Where are the electrons of Cm³⁺?

The curium ion Cm³⁺ has 93 electrons and a fixed nucleus, with H = Σᵢ(−½∇ᵢ² − 96/rᵢ) + W (continuum, nonrelativistic, atomic units), where W sums 1/rᵢⱼ over 4278 pairs. Let n count the electrons within R of the nucleus. Bound ⟨n⟩ in an exact ground state, of energy E, for R = 0.021, 0.071, 0.18, 0.51 and 2.4 bohr.

Bounds are rounded outwards (lower ones down, upper ones up). The gap and percentages come from the printed numbers.

The Hartree–Fock determinant [Rn] 5f⁷ ⁸S° gives E ≤ −28391. So for any number t, a lower bound L on H + tn gives, in the ground state, t⟨n⟩ ≥ L − E ≥ L + 28391. Smearing the 93 electrons to Gaussians of width s lowers their repulsion, and their difference from a screening charge (charges q shaped like exp(−r²/a²)) has a positive Coulomb energy. Dropping that square gives Onsager's inequality W ≥ Σᵢu(rᵢ) − D, with u(r) = maxₛ[Σq erf(r/√(a² + s²))/r − 1/(√(2π)s)] and D = ΣΣqq′/√(π(a² + a′²)). That leaves independent electrons, whose lowest levels we add up. At t = 0, (q, a) = (3.8, 0.022), (15.2, 0.081), (38.2, 0.25), (34.4, 0.81) gives D ≤ 10889.51 (the unrounded sum of self-energies near 262, 1138, 2329, 583 and cross terms near 777, 653, 182, 2493, 725, 1749). At a few radii, with one term for each Gaussian and the smeared electron's self-energy last, adding the terms as rounded:

r | best s | u(r) | screened charge 96 − ru
0.01 | 0.011 | 165 + 209 + 172 + 48 − 36 = 558 | 90.4
0.03 | 0.016 | 112 + 199 + 171 + 48 − 25 = 505 | 80.9
0.1 | 0.035 | 38.0 + 135.4 + 162.2 + 47.6 − 11.4 = 371.8 | 58.8
0.3 | 0.082 | 12.7 + 50.7 + 113.7 + 45.6 − 4.9 = 217.8 | 30.7
1 | 0.29 | 3.80 + 15.20 + 38.19 + 30.95 − 1.38 = 86.76 | 9.2
3 | 1.2 | 1.27 + 5.06 + 12.73 + 11.43 − 0.33 = 30.16 | 5.5

Lower bounds on the filled levels of −½∇² − 96/r + u are 1s² −4065.45, 2s² −717.65, 2p⁶ −697.24, 3s² −186.33, 3p⁶ −175.83, 3d¹⁰ −155.75, 4s² −49.80, 4p⁶ −44.78, 4d¹⁰ −35.29, 4f¹⁴ −22.04, 5s² −12.30, 5p⁶ −10.25, 5d¹⁰ −6.58, 6s² −3.01, 6p⁶ −2.44, 5f⁷ −2.24, so E ≥ −17952.76 − 10889.51 ≥ −28843. That gap, 452 or 1.6% of the upper bound's size, gets divided by t, so t can't be small, while a large t distorts the atom.

The term tn is a barrier of radius R for t > 0, which bounds the count from below, and a well for t < 0, which bounds it from above. The screening is refitted each time. The table has the best t tried from a round series, and, if that gives information, a smaller and a larger one.

R | t | L | count
0.021 | 1000 | −26918 | ≥ 1.4
0.021 | 2000 | −25205 | ≥ 1.5
0.021 | 5000 | −21692 | ≥ 1.3
0.021 | −1000 | −30998 | ≤ 2.7
0.021 | −2000 | −33434 | ≤ 2.6
0.021 | −5000 | −43392 | ≤ 3.1
0.071 | 200 | −26919 | ≥ 7.3
0.071 | 500 | −24426 | ≥ 7.9
0.071 | 1000 | −21613 | ≥ 6.7
0.071 | −150 | −30429 | ≤ 13.6
0.071 | −300 | −32158 | ≤ 12.6
0.071 | −700 | −37591 | ≤ 13.2
0.18 | 70 | −26981 | ≥ 20.1
0.18 | 150 | −25086 | ≥ 22.0
0.18 | 300 | −22495 | ≥ 19.6
0.18 | −70 | −30900 | ≤ 35.9
0.18 | −150 | −33571 | ≤ 34.6
0.18 | −300 | −39472 | ≤ 37.0
0.51 | 20 | −27659 | ≥ 36.6
0.51 | 50 | −26080 | ≥ 46.2
0.51 | 100 | −24120 | ≥ 42.7
0.51 | −20 | −30088 | ≤ 84.9
0.51 | −50 | −32161 | ≤ 75.4
0.51 | −100 | −36353 | ≤ 79.7
2.4 | 20 | −27257 | ≥ 56.7
2.4 | 50 | −25374 | ≥ 60.3
2.4 | 100 | −22828 | ≥ 55.6
2.4 | −700 | −93940 | ≤ 93.7 (no information)

For the barrier of height 500 and radius 0.071, (q, a) = (2.9, 0.021), (14.8, 0.095), (36.2, 0.25), (38, 0.76) gives D ≤ 10091.36 and, per electron, the lower bounds 1s² −3631.50, 2s² −501.30, 2p⁶ −419.10, 3s² −145.44, 3d¹⁰ −140.39, 3p⁶ −129.11, 4s² −39.43, 4p⁶ −33.98, 4d¹⁰ −30.60, 4f¹⁴ −25.48, 5s² −8.90, 5p⁶ −6.97, 5d¹⁰ −4.86, 6s² −2.28, 5f¹³ −2.05, so H + tn ≥ −14334.53 − 10091.36 ≥ −24426. Hence ⟨n⟩ ≥ (−24426 + 28391)/500 ≥ 7.9. Keeping the screening of t = 0 would give only 7.7.

For the well of depth 300 and radius 0.071, (q, a) = (3.6, 0.021), (16, 0.071), (37.6, 0.24), (34.4, 0.8) gives D ≤ 11544.20 and, per electron, the lower bounds 1s² −4324.93, 2p⁶ −912.34, 2s² −896.73, 3s² −201.23, 3p⁶ −189.08, 3d¹⁰ −187.06, 4s² −52.61, 4p⁶ −47.30, 4d¹⁰ −42.24, 4f¹⁴ −19.33, 5s² −12.96, 5p⁶ −10.82, 5d¹⁰ −8.07, 6s² −3.12, 6p⁶ −2.52, 5f⁷ −1.87, so H + tn ≥ −20612.93 − 11544.20 ≥ −32158. Hence ⟨n⟩ ≤ (−32158 + 28391)/(−300) ≤ 12.6.

Taking the best rows, and that the count lies between 0 and 93:

R | subshells with ⟨r⟩ < R | determinant's count | certified count | enclosed charge 96 − ⟨n⟩
0.021 | 1s | 2.0 | 1.5 to 2.6 | 93.4 to 94.5
0.071 | 1s 2s 2p | 10.0 | 7.9 to 12.6 | 83.4 to 88.1
0.18 | 1s 2s 2p 3s 3p 3d | 27.5 | 22.0 to 34.6 | 61.4 to 74.0
0.51 | 1s 2s 2p 3s 3p 3d 4s 4p 4d 4f | 60.0 | 46.2 to 75.4 | 20.6 to 49.8
2.4 | 1s 2s 2p 3s 3p 3d 4s 4p 4d 4f 5s 5p 5d 5f 6s 6p | 92.0 | 60.3 to 93.0 | 3.0 to 35.7

The intervals span 55%, 47%, 46%, 49% and 36% of the determinant's counts. On average at most 32.7 electrons lie beyond 2.4 bohr.